An exotic atom with one p̄, two π⁻ and one μ⁻ around a charge 5

One p̄, two π⁻ and one μ⁻, with masses rounded to 9, 4/3 and 1, move in the continuum around a fixed point charge, with Coulomb forces alone: H = Σ (pᵢ²/(2mᵢ) − 5/rᵢ) + Σ 1/rᵢⱼ. The π⁻ are bosons. Bound the lowest energy E.

Final and intermediate bounds are rounded outwards (lower ones down, upper ones up). Gaps come from the printed bounds.

1. No repulsion. The 1s orbitals have exponents 45, 20/3 and 5 and energies −225/2, −50/3 and −25/2, so E ≥ −225/2 − 2·(50/3) − 25/2 = −475/3 ≥ −158.34.

2. Pair projections. By Cauchy–Schwarz, 1/rᵢⱼ is at least 1/⟨rᵢⱼ⟩ times the projector on both being in 1s. For 1s exponents a and b, ⟨r⟩ = 3/(2a) + 3/(2b) − (3a² + 7ab + 3b²)/(2(a + b)³). With lengths in units of 1/5:
p̄π⁻: ⟨r⟩ = 3/18 + 3/(8/3) − (3·9² + 7·9·(4/3) + 3·(4/3)²)/(2·(31/3)³) ≤ 1.142, and 5/1.142 ≥ 4.378
p̄μ⁻: ⟨r⟩ = 3/18 + 3/2 − (3·9² + 7·9 + 3·1²)/(2·10³) ≤ 1.513, and 5/1.513 ≥ 3.304
π⁻π⁻: ⟨r⟩ = 35/(16·(4/3)) ≤ 1.641, and 5/1.641 ≥ 3.046
π⁻μ⁻: ⟨r⟩ = 3/(8/3) + 3/2 − (3·(4/3)² + 7·(4/3) + 3·1²)/(2·(7/3)³) ≤ 1.930, and 5/1.930 ≥ 2.590
Leaving 1s costs at least 84.37 for p̄, 12.5 for π⁻ and 9.37 for μ⁻. The projectors commute, so it's enough to list the extra energy by how many of each species stay in 1s:
(1, 2, 1): 2·4.378 + 3.304 + 3.046 + 2·2.590 = 20.286
(1, 2, 0): 9.37 + 2·4.378 + 3.046 = 21.172
(1, 1, 1): 12.5 + 4.378 + 3.304 + 2.590 = 22.772
(0, 2, 1): 84.37 + 3.046 + 2·2.590 = 92.596
In all other cases the excitations alone cost more than the first row. The least is at (1, 2, 1), so E ≥ −475/3 + 20.286 ≥ −138.05.

3. A trial state. The orbital e^(−ar) has ⟨p²⟩ = a² and ⟨1/r⟩ = a, and repels e^(−br) by ab(a² + 3ab + b²)/(a + b)³. Use e^(−45r) for p̄, e^(−5r) for π⁻ and e^(−3r) for μ⁻.
p̄: 45²/18 − 5·45 = −112.5
π⁻: 5²/(8/3) − 5·5 ≤ −15.62
μ⁻: 3²/2 − 5·3 = −10.5
p̄π⁻: ⟨1/r⟩ = 45·5·(45² + 3·45·5 + 5²)/50³ = 4.905
p̄μ⁻: ⟨1/r⟩ = 45·3·(45² + 3·45·3 + 3²)/48³ ≤ 2.978
π⁻π⁻: ⟨1/r⟩ = 5·5/8 = 3.125
π⁻μ⁻: ⟨1/r⟩ = 5·3·(5² + 3·5·3 + 3²)/8³ ≤ 2.315
E ≤ −112.5 − 2·15.62 − 10.5 + 2·4.905 + 2.978 + 3.125 + 2·2.315 ≤ −133.69.

Result: −138.05 ≤ E ≤ −133.69. The gap is 17.7% of the trial energy's rise above step 1, 24.65. The trial orbitals correspond to charges of about 5.00 for p̄, 3.75 for π⁻ and 3.00 for μ⁻.

Second case. One p̄, two π⁻ and one μ⁻, with masses rounded to 9, 4/3 and 1, move in the continuum around a fixed point charge, with Coulomb forces alone: H = Σ (pᵢ²/(2mᵢ) − 8/rᵢ) + Σ 1/rᵢⱼ.

1. No repulsion. The 1s orbitals have exponents 72, 32/3 and 8 and energies −288, −128/3 and −32, so E ≥ −288 − 2·(128/3) − 32 = −1216/3 ≥ −405.34.

2. Pair projections. With lengths in units of 1/8:
p̄π⁻: ⟨r⟩ = 3/18 + 3/(8/3) − (3·9² + 7·9·(4/3) + 3·(4/3)²)/(2·(31/3)³) ≤ 1.142, and 8/1.142 ≥ 7.005
p̄μ⁻: ⟨r⟩ = 3/18 + 3/2 − (3·9² + 7·9 + 3·1²)/(2·10³) ≤ 1.513, and 8/1.513 ≥ 5.287
π⁻π⁻: ⟨r⟩ = 35/(16·(4/3)) ≤ 1.641, and 8/1.641 ≥ 4.875
π⁻μ⁻: ⟨r⟩ = 3/(8/3) + 3/2 − (3·(4/3)² + 7·(4/3) + 3·1²)/(2·(7/3)³) ≤ 1.930, and 8/1.930 ≥ 4.145
Leaving 1s costs at least 216 for p̄, 32 for π⁻ and 24 for μ⁻.
(1, 2, 1): 2·7.005 + 5.287 + 4.875 + 2·4.145 = 32.462
(1, 2, 0): 24 + 2·7.005 + 4.875 = 42.885
(1, 1, 1): 32 + 7.005 + 5.287 + 4.145 = 48.437
(0, 2, 1): 216 + 4.875 + 2·4.145 = 229.165
In all other cases the excitations alone cost more than the first row. The least is at (1, 2, 1), so E ≥ −1216/3 + 32.462 ≥ −372.88.

3. A trial state. Use e^(−72r) for p̄, e^(−9r) for π⁻ and e^(−6r) for μ⁻.
p̄: 72²/18 − 8·72 = −288
π⁻: 9²/(8/3) − 8·9 ≤ −41.62
μ⁻: 6²/2 − 8·6 = −30
p̄π⁻: ⟨1/r⟩ = 72·9·(72² + 3·72·9 + 9²)/81³ ≤ 8.791
p̄μ⁻: ⟨1/r⟩ = 72·6·(72² + 3·72·6 + 6²)/78³ ≤ 5.932
π⁻π⁻: ⟨1/r⟩ = 5·9/8 = 5.625
π⁻μ⁻: ⟨1/r⟩ = 9·6·(9² + 3·9·6 + 6²)/15³ = 4.464
E ≤ −288 − 2·41.62 − 30 + 2·8.791 + 5.932 + 5.625 + 2·4.464 ≤ −363.17.

Result: −372.88 ≤ E ≤ −363.17. The gap is 23.0% of the trial energy's rise above step 1, 42.17. The trial orbitals correspond to charges of about 8.00 for p̄, 6.75 for π⁻ and 6.00 for μ⁻.

Third case. One p̄, two π⁻ and one μ⁻, with masses rounded to 9, 4/3 and 1, move in the continuum around a fixed point charge, with Coulomb forces alone: H = Σ (pᵢ²/(2mᵢ) − 30/rᵢ) + Σ 1/rᵢⱼ.

1. No repulsion. The 1s orbitals have exponents 270, 40 and 30 and energies −4050, −600 and −450, so E ≥ −4050 − 2·600 − 450 = −5700.

2. Pair projections. With lengths in units of 1/30:
p̄π⁻: ⟨r⟩ = 3/18 + 3/(8/3) − (3·9² + 7·9·(4/3) + 3·(4/3)²)/(2·(31/3)³) ≤ 1.142, and 30/1.142 ≥ 26.26
p̄μ⁻: ⟨r⟩ = 3/18 + 3/2 − (3·9² + 7·9 + 3·1²)/(2·10³) ≤ 1.513, and 30/1.513 ≥ 19.82
π⁻π⁻: ⟨r⟩ = 35/(16·(4/3)) ≤ 1.641, and 30/1.641 ≥ 18.28
π⁻μ⁻: ⟨r⟩ = 3/(8/3) + 3/2 − (3·(4/3)² + 7·(4/3) + 3·1²)/(2·(7/3)³) ≤ 1.930, and 30/1.930 ≥ 15.54
Leaving 1s costs at least 3037.5 for p̄, 450 for π⁻ and 337.5 for μ⁻.
(1, 2, 1): 2·26.26 + 19.82 + 18.28 + 2·15.54 = 121.7
(1, 2, 0): 337.5 + 2·26.26 + 18.28 = 408.3
(1, 1, 1): 450 + 26.26 + 19.82 + 15.54 = 511.62
(0, 2, 1): 3037.5 + 18.28 + 2·15.54 = 3086.86
In all other cases the excitations alone cost more than the first row. The least is at (1, 2, 1), so E ≥ −5700 + 121.7 = −5578.3.

3. A trial state. Use e^(−270r) for p̄, e^(−38r) for π⁻ and e^(−28r) for μ⁻.
p̄: 270²/18 − 30·270 = −4050
π⁻: 38²/(8/3) − 30·38 = −598.5
μ⁻: 28²/2 − 30·28 = −448
p̄π⁻: ⟨1/r⟩ = 270·38·(270² + 3·270·38 + 38²)/308³ ≤ 36.92
p̄μ⁻: ⟨1/r⟩ = 270·28·(270² + 3·270·28 + 28²)/298³ ≤ 27.53
π⁻π⁻: ⟨1/r⟩ = 5·38/8 = 23.75
π⁻μ⁻: ⟨1/r⟩ = 38·28·(38² + 3·38·28 + 28²)/66³ ≤ 20.06
E ≤ −4050 − 2·598.5 − 448 + 2·36.92 + 27.53 + 23.75 + 2·20.06 ≤ −5529.7.

Result: −5578.3 ≤ E ≤ −5529.7. The gap is 28.5% of the trial energy's rise above step 1, 170.3. The trial orbitals correspond to charges of about 30.0 for p̄, 28.5 for π⁻ and 28.0 for μ⁻. Each particle outside 1s adds at least 286 in step 2, where (1, 2, 0) is the cheapest of all cases, so their mean number in the ground state is at most 48.6/286 ≤ 0.17.